Temple–Kato bounds from the top down for a quadratic-plus-quartic potential in four dimensions

(a) A particle in four dimensions has H = −∇² + V with V = r⁴/10 + r²/2 (ħ²/2m = 1). E₀ < E₁ < … are its levels with angular momentum ℓ = 1. Starting from a crude lower bound on E₂, enclose E₁ and then E₀.
(b) As in (a), with V = r⁴ + r²/2.

Bounds are rounded outwards (lower ones down, upper ones up), and energy variances are rounded up. Gaps and percentages come from the rounded numbers as printed.

(a) Writing ψ = rYf(r), with Y a spherical harmonic, makes f a radial function in 6 dimensions, with ∇²f = f″ + 5f′/r and weight r⁵.

The harmonic potential V₀ = 16r²/9 has levels eₙ = (4/3)(4n + 6). Since
  V − V₀ + 33/8 = r⁴/10 − 23r²/18 + 33/8 = (1/10)(r² − 115/18)² + 7/162 ≥ 0
min–max gives E₂ ≥ 56/3 − 33/8 = 349/24 > 29/2.

Write η for a state's mean energy and σ² for its variance. For χ = (r² − 5/2)φ with φ = e^(−3r²/5), (H − 11)χ = (r⁶/10 − 119r⁴/100 + 67r²/20 − 5/2)φ. Averaging over the normalized φ², ⟨rⁿ⁺²⟩/⟨rⁿ⟩ = 5(n + 6)/12, so ⟨r²⟩ = 5/2, ⟨r⁴⟩ = 25/3, ⟨r⁶⟩ = 625/18, ⟨r⁸⟩ = 3125/18, ⟨r¹⁰⟩ = 109375/108 and ⟨r¹²⟩ = 546875/81. Then
  ‖χ‖² = ⟨r⁴ − 5r² + 25/4⟩ = 25/3 − 25/2 + 25/4 = 25/12
  (χ, (H − 11)χ) = ⟨r⁸/10 − 36r⁶/25 + 253r⁴/40 − 87r²/8 + 25/4⟩ = 625/36 − 50 + 1265/24 − 435/16 + 25/4 = −125/144
  ‖(H − 11)χ‖² = ⟨r¹²/100 − 119r¹⁰/500 + 20861r⁸/10000 − 8473r⁶/1000 + 6869r⁴/400 − 67r²/4 + 25/4⟩ = 21875/324 − 104125/432 + 104305/288 − 42365/144 + 6869/48 − 335/8 + 25/4 = 5011/2592
so η₁ = 11 + (−125/144)/(25/12) = 127/12 and σ₁² = (5011/2592)/(25/12) − (5/12)² < 0.755. As (H − E₁)(H − 29/2) ≥ 0, E₁ ≥ 127/12 − 0.755/(29/2 − 127/12) > 10.390.

Now E₁ ≥ 31/3 serves in Temple's inequality for the lowest level. For f = φ = e^(−7r²/12), (H − 7)f = (r⁴/10 − 31r²/36)φ. Averaging over the normalized φ², ⟨rⁿ⁺²⟩/⟨rⁿ⟩ = 3(n + 6)/7, so ⟨r²⟩ = 18/7, ⟨r⁴⟩ = 432/49, ⟨r⁶⟩ = 12960/343 and ⟨r⁸⟩ = 466560/2401. Then
  (f, (H − 7)f) = ⟨r⁴/10 − 31r²/36⟩ = 216/245 − 31/14 = −653/490
  ‖(H − 7)f‖² = ⟨r⁸/100 − 31r⁶/180 + 961r⁴/1296⟩ = 23328/12005 − 2232/343 + 961/147 = 71069/36015
so η = 7 − 653/490 = 2777/490 and σ² = 71069/36015 − (653/490)² < 0.198. Thus E₀ ≥ 2777/490 − 0.198/(31/3 − 2777/490) > 5.624.

Since E₀ ≤ 2777/490, also (H − 2777/490)(H − E₁) ≥ 0, and χ gives Kato's E₁ ≤ 127/12 + 0.755/(127/12 − 2777/490) < 10.737.

So 5.624 ≤ E₀ ≤ 5.668, a gap of 0.78% of the height above the bottom of the well. Numerically (uncertified) E₀ ≈ 5.6402. On the same scale the lower bound misses it by 0.29%, and the upper by 0.49%. The interval 10.390 ≤ E₁ ≤ 10.737, around the numerical 10.5658, is 7.0% of the numerical spacing.

(b) The harmonic potential V₀ = 25r²/4 has levels eₙ = (5/2)(4n + 6). Since
  V − V₀ + 529/64 = r⁴ − 23r²/4 + 529/64 = (r² − 23/8)² ≥ 0
min–max gives E₂ ≥ 35 − 529/64 = 1711/64 > 53/2.

For χ = (r² − 4/3)φ with φ = e^(−5r²/4), (H − 20)χ = (r⁶ − 85r⁴/12 + 38r²/3 − 16/3)φ. Averaging over the normalized φ², ⟨rⁿ⁺²⟩/⟨rⁿ⟩ = (n + 6)/5, so ⟨r²⟩ = 6/5, ⟨r⁴⟩ = 48/25, ⟨r⁶⟩ = 96/25, ⟨r⁸⟩ = 1152/125, ⟨r¹⁰⟩ = 16128/625 and ⟨r¹²⟩ = 258048/3125. Then
  ‖χ‖² = ⟨r⁴ − 8r²/3 + 16/9⟩ = 48/25 − 16/5 + 16/9 = 112/225
  (χ, (H − 20)χ) = ⟨r⁸ − 101r⁶/12 + 199r⁴/9 − 200r²/9 + 64/9⟩ = 1152/125 − 808/25 + 3184/75 − 80/3 + 64/9 = −232/1125
  ‖(H − 20)χ‖² = ⟨r¹² − 85r¹⁰/6 + 10873r⁸/144 − 1711r⁶/9 + 236r⁴ − 1216r²/9 + 256/9⟩ = 258048/3125 − 45696/125 + 86984/125 − 54752/75 + 11328/25 − 2432/15 + 256/9 = 64232/28125
so η₁ = 20 + (−232/1125)/(112/225) = 1371/70 and σ₁² = (64232/28125)/(112/225) − (29/70)² < 4.42. As (H − E₁)(H − 53/2) ≥ 0, E₁ ≥ 1371/70 − 4.42/(53/2 − 1371/70) > 18.9464.

Now E₁ ≥ 56/3 serves in Temple's inequality for the lowest level. For f = (1 + 2r²/3)φ with φ = e^(−4r²/3), (H − 10)f = (2r⁶/3 − 92r⁴/27 + 9r²/2 − 2)φ. Averaging over the normalized φ², ⟨rⁿ⁺²⟩/⟨rⁿ⟩ = 3(n + 6)/16, so ⟨r²⟩ = 9/8, ⟨r⁴⟩ = 27/16, ⟨r⁶⟩ = 405/128, ⟨r⁸⟩ = 3645/512, ⟨r¹⁰⟩ = 76545/4096 and ⟨r¹²⟩ = 229635/4096. Then
  ‖f‖² = ⟨4r⁴/9 + 4r²/3 + 1⟩ = 3/4 + 3/2 + 1 = 13/4
  (f, (H − 10)f) = ⟨4r⁸/9 − 130r⁶/81 − 11r⁴/27 + 19r²/6 − 2⟩ = 405/128 − 325/64 − 11/16 + 57/16 − 2 = −133/128
  ‖(H − 10)f‖² = ⟨4r¹²/9 − 368r¹⁰/81 + 12838r⁸/729 − 100r⁶/3 + 3659r⁴/108 − 18r² + 4⟩ = 25515/1024 − 21735/256 + 32095/256 − 3375/32 + 3659/64 − 81/4 + 4 = 859/1024
so η = 10 + (−133/128)/(13/4) = 4027/416 and σ² = (859/1024)/(13/4) − (133/416)² < 0.156. Thus E₀ ≥ 4027/416 − 0.156/(56/3 − 4027/416) > 9.6629.

Since E₀ ≤ 4027/416, also (H − 4027/416)(H − E₁) ≥ 0, and χ gives Kato's E₁ ≤ 1371/70 + 4.42/(1371/70 − 4027/416) < 20.0320.

So 9.6629 ≤ E₀ ≤ 9.6803, a gap of 0.18% of the height above the bottom of the well. Numerically (uncertified) E₀ ≈ 9.67491. On the same scale the lower bound misses it by 0.12%, and the upper by 0.056%. The interval 18.9464 ≤ E₁ ≤ 20.0320, around the numerical 19.31508, is 11% of the numerical spacing.